Lattice gas on the star lattice, with V₁, V₂, V₃ and V₄

The infinite star lattice has sites (0,−5), (−5,0), (5,0), (3,1), (1,3), (0,5), repeated with periods (4,4) and (−4,8), with metric R² = x² + xy + y². Each site has an occupation n = 0 or 1, and H = Σ V nᵢnⱼ, counting each pair once, with couplings labelled by symmetry class.

class | R² | example | pairs per site
1 | 3 | (5,0) to (3,1) | 1
2 | 4 | (3,1) to (1,3) | 1/2
3 | 13 | (5,0) to (1,3) | 2
4 | 25 | (5,0) to (0,5) | 1

Bound the least energy per site E₀ at each density θ from 0 to 1/2, for (V₁, V₂, V₃, V₄) = (8, 6, 1, −1), (4, 3, 2, −1), (4, 2, 1, 2) and (4, 3, 1, 4).

With spatial averages θ = ⟨n⟩ and P = ⟨nᵢnⱼ⟩, the energy per site is E = V₁P₁ + (1/2)V₂P₂ + 2V₃P₃ + V₄P₄. An inequality that holds in every state of a small cluster can be averaged over all the cluster's symmetry images. That makes it a linear constraint on these moments in any configuration, periodic or not. Below, a, b, c, … are the values on a cluster's sites, in order, and brackets give the classes of their pairs. Coexisting domains of two structures attain the chord between their points (θ, E). Kanamori's method proves a chord to be E₀ by writing E minus the chord as a sum of nonnegative terms.

For (8, 6, 1, −1), E = 8P₁ + 3P₂ + 2P₃ − P₄. A search of periodic cells suggests these structures, with moments (θ, P₁, P₂, P₃, P₄):
I: the empty lattice; (0, 0, 0, 0, 0); E = 0
II: particles only at (−1,−3), (4,−3), (7,0), (−4,3), (1,3), (1,8), with periods (8,8), (−8,16) (24-site cell); (1/4, 0, 0, 0, 1/4); E = −1/4
III: particles only where y ≡ 1 mod 4 (6-site cell); (1/3, 0, 0, 1/6, 1/6); E = 1/6
IV: particles only where 8x + y ≡ 1, 4, 5, 8, 19, 31, 32, 35 mod 36 (18-site cell); (4/9, 1/9, 0, 2/9, 1/3); E = 1
V: particles only where x + y ≡ 0, 3, 5 mod 8 (12-site cell); (1/2, 1/6, 1/6, 1/6, 1/2); E = 5/3

On the triangle a (5,0), b (3,1), c (0,5) [ab in class 1; bc in 3; ac in 4], the integer N = a+b−c has ⟨N⟩ = θ and ⟨N²⟩ = 3θ + 2P₁ − 2P₃ − 2P₄, so N(N−1) ≥ 0 gives L₁ = θ + P₁ − P₃ − P₄ ≥ 0.
Chord I–II is exact, as E + θ = L₁ + 7P₁ + 3P₂ + 3P₃ ≥ 0.
On the 4-site cluster a (4,−1), b (5,0), c (3,1), d (1,3) [ab, ac, bc in 1; cd in 2; ad, bd in 3], N = a+b+c+d has ⟨N⟩ = 4θ and ⟨N²⟩ = 4θ + 6P₁ + 2P₂ + 4P₃, so (N−1)(N−2) ≥ 0 gives L₂ = 1 − 4θ + 3P₁ + P₂ + 2P₃ ≥ 0.
Chord II–III is exact, as E − (5θ − 3/2) = L₁ + (3/2)L₂ + (5/2)P₁ + (3/2)P₂ ≥ 0.
On (4,−1), (5,0), (3,1) [all pairs in class 1], (a+b+c−1)(a+b+c−2) ≥ 0 gives L₃ = 1 − 3θ + 3P₁ ≥ 0.
Chord III–IV is exact, as E − ((15/2)θ − 7/3) = L₁ + (3/2)L₂ + (5/6)L₃ + (3/2)P₂ ≥ 0.
On (5,0), (3,1), (1,3) [ab in 1; bc in 2; ac in 3], (a+b+c−1)(a+b+c−2) ≥ 0 gives L₄ = 1 − 3θ + P₁ + P₂ + P₃ ≥ 0.
Chord IV–V is exact, as E − (12θ − 13/3) = L₁ + (4/3)L₃ + 3L₄ ≥ 0.

So at chemical potential μ the ground state has θ = 1/4 for −1 < μ < 5, θ = 1/3 for 5 < μ < 15/2 and θ = 4/9 for 15/2 < μ < 12. A linear program at fixed θ also bounds E₀, starting from the range that the one-site moment leaves each term alone (Fréchet's inequalities). The table gives its bound at the θ of II, III, IV and V as larger clusters are admitted, and the worst gap there, relative to the 37/27 by which IV beats a random arrangement with the same θ, which has E = 64/27.

θ | 1/4 | 1/3 | 4/9 | 1/2 | gap
each term alone (Fréchet) | −1/4 | −1/3 | −4/9 | −1/2 | 158%
plus L on ≤ 3 sites | −1/4 | −1/3 | 1 | 5/3 | 36%
plus L on ≤ 4 sites | −1/4 | 1/6 | 1 | 5/3 | 0

For (4, 3, 2, −1), E = 4P₁ + (3/2)P₂ + 4P₃ − P₄. The candidates are:
I: θ = 0, E = 0
II: θ = 1/4, E = −1/4
VI: particles only where x ≡ 0, 5, 7 mod 12 (18-site cell); (1/3, 0, 1/3, 0, 1/3); E = 1/6
V: θ = 1/2, E = 13/12

Chord I–II is exact, as E + θ = L₁ + 3P₁ + (3/2)P₂ + 5P₃ ≥ 0.
On the sites of L₁, (b+c−a)(b+c−a−1) ≥ 0 gives L₅ = θ − P₁ + P₃ − P₄ ≥ 0.
Chord II–VI is exact, as E − (5θ − 3/2) = (1/4)L₁ + (3/2)L₂ + (3/4)L₅ + (1/2)P₃ ≥ 0.
Chord VI–V is exact, as E − ((11/2)θ − 5/3) = (3/2)L₂ + (1/6)L₃ + L₅ ≥ 0.
So θ = 1/4 for −1 < μ < 5 and θ = 1/3 for 5 < μ < 11/2. At θ = 1/2 the linear program's bound, with Fréchet's inequalities always kept, drops from 13/12 to 5/6 without L₂, 21/20 without L₃ and 7/8 without L₅. No other single L matters there.

For (4, 2, 1, 2), E = 4P₁ + P₂ + 2P₃ + 2P₄. The candidates are:
I: θ = 0, E = 0
VII: particles only where 7x + 2y ≡ 1, 17 mod 18 (18-site cell); (2/9, 0, 0, 0, 0); E = 0
VIII: particles only where 7x + y ≡ 1, 2, 10, 18, 19 mod 24 (36-site cell); (5/18, 0, 0, 1/18, 0); E = 1/9
IX: particles only where y ≡ 0 mod 2 (6-site cell); (1/3, 0, 1/3, 0, 0); E = 1/3
X: particles only at (3,−4), (−1,−3), (4,−1), (5,0), (−4,1), (1,3), (−3,4), (7,5), (0,7), with periods (12,0), (0,12) (18-site cell); (1/2, 1/6, 0, 1/3, 0); E = 4/3

Chord I–VII is exact, as E = 4P₁ + P₂ + 2P₃ + 2P₄ ≥ 0.
On a (−1,−3), b (4,−3), c (−3,−1), d (4,−1), e (−5,0), f (5,0), g (−4,1), k (3,1), l (−4,3), m (1,3), o (−3,4), p (−1,4), r (−5,5), s (0,5), add these lines, whose means follow the arrows:
  −(c + d) − 2(a + b) − 3(e + f + g + k + l + m + o + p + r + s) → −36θ
  3(ce + cg + df + dk + eg + fk + lo + lr + mp + ms + or + ps) → 36P₁
  3(gl + km) + 2(ac + bd + op) → 12P₂
  4(os + pr) + 3(el + fm + gr + ks) + 2(ae + ag + bf + bk + lp + mo) + cl + dm + go + kp → 36P₃
  3(er + fs) + 2(ab + rs) + co + dp → 12P₄
  eo + fp − (cr + ds) → 0, in a further class 6, with R² = 28
  2(ad + bc) − 2(cp + do) → 0, in a further class 7, with R² = 39
Over 2¹⁴ states the least sum is −8, so L₆ = 2 − 9θ + 9P₁ + 3P₂ + 9P₃ + 3P₄ ≥ 0.
Chord VII–VIII is exact, as E − (2θ − 4/9) = (2/9)L₆ + 2P₁ + (1/3)P₂ + (4/3)P₄ ≥ 0.
Chord VIII–IX is exact, as E − (4θ − 1) = L₂ + P₁ + 2P₄ ≥ 0.
On a (5,0), b (3,1), c (1,3), d (0,5) [ab, cd in 1; bc in 2; ac, bd in 3; ad in 4], N = a+b+c+d has ⟨N⟩ = 4θ and ⟨N²⟩ = 4θ + 4P₁ + 2P₂ + 4P₃ + 2P₄, so (N−1)(N−2) ≥ 0 gives L₇ = 1 − 4θ + 2P₁ + P₂ + 2P₃ + P₄ ≥ 0.
Chord IX–X is exact, as E − (6θ − 5/3) = (2/3)L₃ + L₇ + P₄ ≥ 0.
So θ = 2/9 for 0 < μ < 2, θ = 5/18 for 2 < μ < 4 and θ = 1/3 for 4 < μ < 6. At θ = 1/2 the linear program's bound drops from 4/3 to 1 without L₃ and 7/6 without L₇. No other single L matters there.

For (4, 3, 1, 4), E = 4P₁ + (3/2)P₂ + 2P₃ + 4P₄. The candidates are:
I: θ = 0, E = 0
VII: θ = 2/9, E = 0
VIII: θ = 5/18, E = 1/9
XI: particles only where 5x + y ≡ 1, 4, 8, 17 mod 24 (12-site cell); (1/3, 0, 0, 1/6, 0); E = 1/3
X: θ = 1/2, E = 4/3

Chord I–VII is exact, as E = 4P₁ + (3/2)P₂ + 2P₃ + 4P₄ ≥ 0.
Chord VII–VIII is exact, as E − (2θ − 4/9) = (2/9)L₆ + 2P₁ + (5/6)P₂ + (10/3)P₄ ≥ 0.
Chord VIII–XI is exact, as E − (4θ − 1) = L₂ + P₁ + (1/2)P₂ + 4P₄ ≥ 0.
Chord XI–X is exact, as E − (6θ − 5/3) = (2/3)L₃ + L₇ + (1/2)P₂ + 3P₄ ≥ 0.
So θ = 2/9 for 0 < μ < 2, θ = 5/18 for 2 < μ < 4 and θ = 1/3 for 4 < μ < 6. At θ = 1/2 the linear program's bound drops from 4/3 to 1 without L₃ and 5/4 without L₇. No other single L matters there.

The searches whose results were kept took 0.5 s.